Lowest energy at 3/2 flux quanta per cell in a rectangular lattice with plane group pm

A spinless charge in the infinite plane has H = (−i∇ − A)² + V, with

V = 0.2 C₁ − 0.2 C₂ + 0.1 C₃
C₁ = cos y
C₂ = cos x cos y
C₃ = cos x sin y

The coordinates are the phases bᵢ·r of the cell's reciprocal basis, so ∇² = ∂x² + 0.75∂y², with energies in units of ħ²b₁²/2m. Reciprocal vectors G = (h, j) have integer entries, and |G|² = h² + 0.75j². Lengths are in units of 1/b₁. The field B = curl A is uniform, and B times the cell's area is 2π × 3/2. Bound the bottom E₀ of the spectrum.

Bounds are rounded outwards (lower ones down, upper ones up) unless marked ≈, and the factors exp(−X/2) and √(1 − exp(−X)) below are rounded up. Percentages come from the printed numbers.

The cell's area is 4π²/√0.75, so B ≈ 0.2067483, and without V the Landau levels are (2n + 1)B. Term by term V ≥ −(0.2×1 + 0.2×1 + 0.1×1) = −0.5, and subdividing the cell proves V ≥ v = −0.413. Hence E₀ ≥ B + v ≥ −0.207. By the diamagnetic inequality, E₀ is also at least its value with no field, which plane waves put above −0.034. To mix the two, let K = (−i∇ − A)² ≥ B and write H = 0.6K + (0.4K + V). The bracket is at least the bottom of −0.4∇² + V, which plane waves put above −0.080. So E₀ ≥ 0.6B − 0.080 ≥ 0.044, better than either.

Let P project on the lowest Landau level. It turns a wave exp(iG·r) into exp(−X/2) times a unitary, with X = |G|²/2B. These are the waves of V and V²:

wave | G² | sum of coefficients' sizes ≤ | X | exp(−X/2) ≤
C₁ | 0.75 | 1 | 1.814 | 0.404
C₂ | 1.75 | 1 | 4.23 | 0.121
C₃ | 1.75 | 1 | 4.23 | 0.121
C₄ = cos x | 1 | 1 | 2.42 | 0.299
C₅ = cos 2y | 3 | 1 | 7.26 | 0.027
C₆ = sin 2y | 3 | 1 | 7.26 | 0.027
C₇ = cos 2x | 4 | 1 | 9.67 | 0.008
C₈ = cos x cos 2y | 4 | 1 | 9.67 | 0.008
C₉ = cos x sin 2y | 4 | 1 | 9.67 | 0.008
C₁₀ = cos 2x cos 2y | 7 | 1 | 16.9 | 0.001
C₁₁ = cos 2x sin 2y | 7 | 1 | 16.9 | 0.001

So ‖PVP‖ ≤ 0.2×0.404 + 0.2×0.121 + 0.1×0.121 = 0.1171. Each wave leaks out of the level with amplitude √(1 − exp(−X)), so the squared coupling to higher levels is at most (0.2×0.915 + 0.2×0.993 + 0.1×0.993)² ≤ 0.2313. It's also at most ‖PV²P‖, and
V² = 0.0325 − 0.04 C₄ + 0.0275 C₅ − 0.01 C₆ + 0.0125 C₇ − 0.04 C₈ + 0.02 C₉ + 0.0075 C₁₀ − 0.01 C₁₁
makes that at most 0.0325 + 0.04×0.299 + 0.0275×0.027 + 0.01×0.027 + 0.0125×0.008 + 0.04×0.008 + 0.02×0.008 + 0.0075×0.001 + 0.01×0.001 ≤ 0.0461. The two blocks of H are at least B − 0.1171 ≥ 0.0896 and 3B + v ≥ 0.2072. The 2×2 matrix with that diagonal and squared coupling 0.0461 gives E₀ ≥ −0.075, which is no improvement. From above, the level's Gaussian state damps each wave by exp(−X). Centred at (1, 1)π, where C₁ ≈ −1.00, C₂ ≈ 1.00 and C₃ ≈ 0, it gives E₀ ≤ 0.172.

The unitaries for (1, 0) and (0, 1) commute up to exp(±2πi × 2/3), so they reduce to 3×3 clock and shift matrices, times phases exp(iθ₁) and exp(iθ₂). Now let P keep N levels. At each θ, Ritz's method gives an upper bound. Any E < (2N + 1)B + v is a lower one if no eigenvalue falls below it on subtracting [PV²P − (PVP)²]/[(2N + 1)B + v − E] (Schur). The best state's energy is stationary in θ, so a grid of half-spacing δ misses it by at most ½Σ|V(G)|(|h| + |j|)²δ² ≈ 0.547δ², an allowance that the lower bounds include.

N | (2N + 1)B + v | E₀ ≥ | E₀ ≤ | width/(B − E₀) | allowance for θ | time
1 | 0.21 | −0.013 | 0.125 | 133% | 0.0019 | 0.1 s
2 | 0.62 | 0.075 | 0.124 | 47% | 0.00021 | 0.4 s
4 | 1.45 | 0.0994 | 0.1089 | 9.2% | 0.00021 | 0.6 s
8 | 3.10 | 0.10286 | 0.10333 | 0.45% | 2.3×10⁻⁵ | 2.5 s
20 | 8.06 | 0.102949 | 0.102973 | 0.023% | 2.3×10⁻⁵ | 7.6 s

So 0.102949 ≤ E₀ ≤ 0.102973, and the lattice lowers the energy by between 0.103775 and 0.103800. The lowest level's upper bound alone finds 79% of the proved 0.103775. At other fields:

flux quanta | B | E₀ | B − E₀
0 | 0 | [−0.034, −0.033] | [0.033, 0.034]
1 | 0.1378 | [0.054, 0.055] | [0.082, 0.084]
3/2 | 0.2067483 | [0.102949, 0.102973] | [0.103775, 0.103800]
4 | 0.5513 | [0.377, 0.378] | [0.173, 0.175]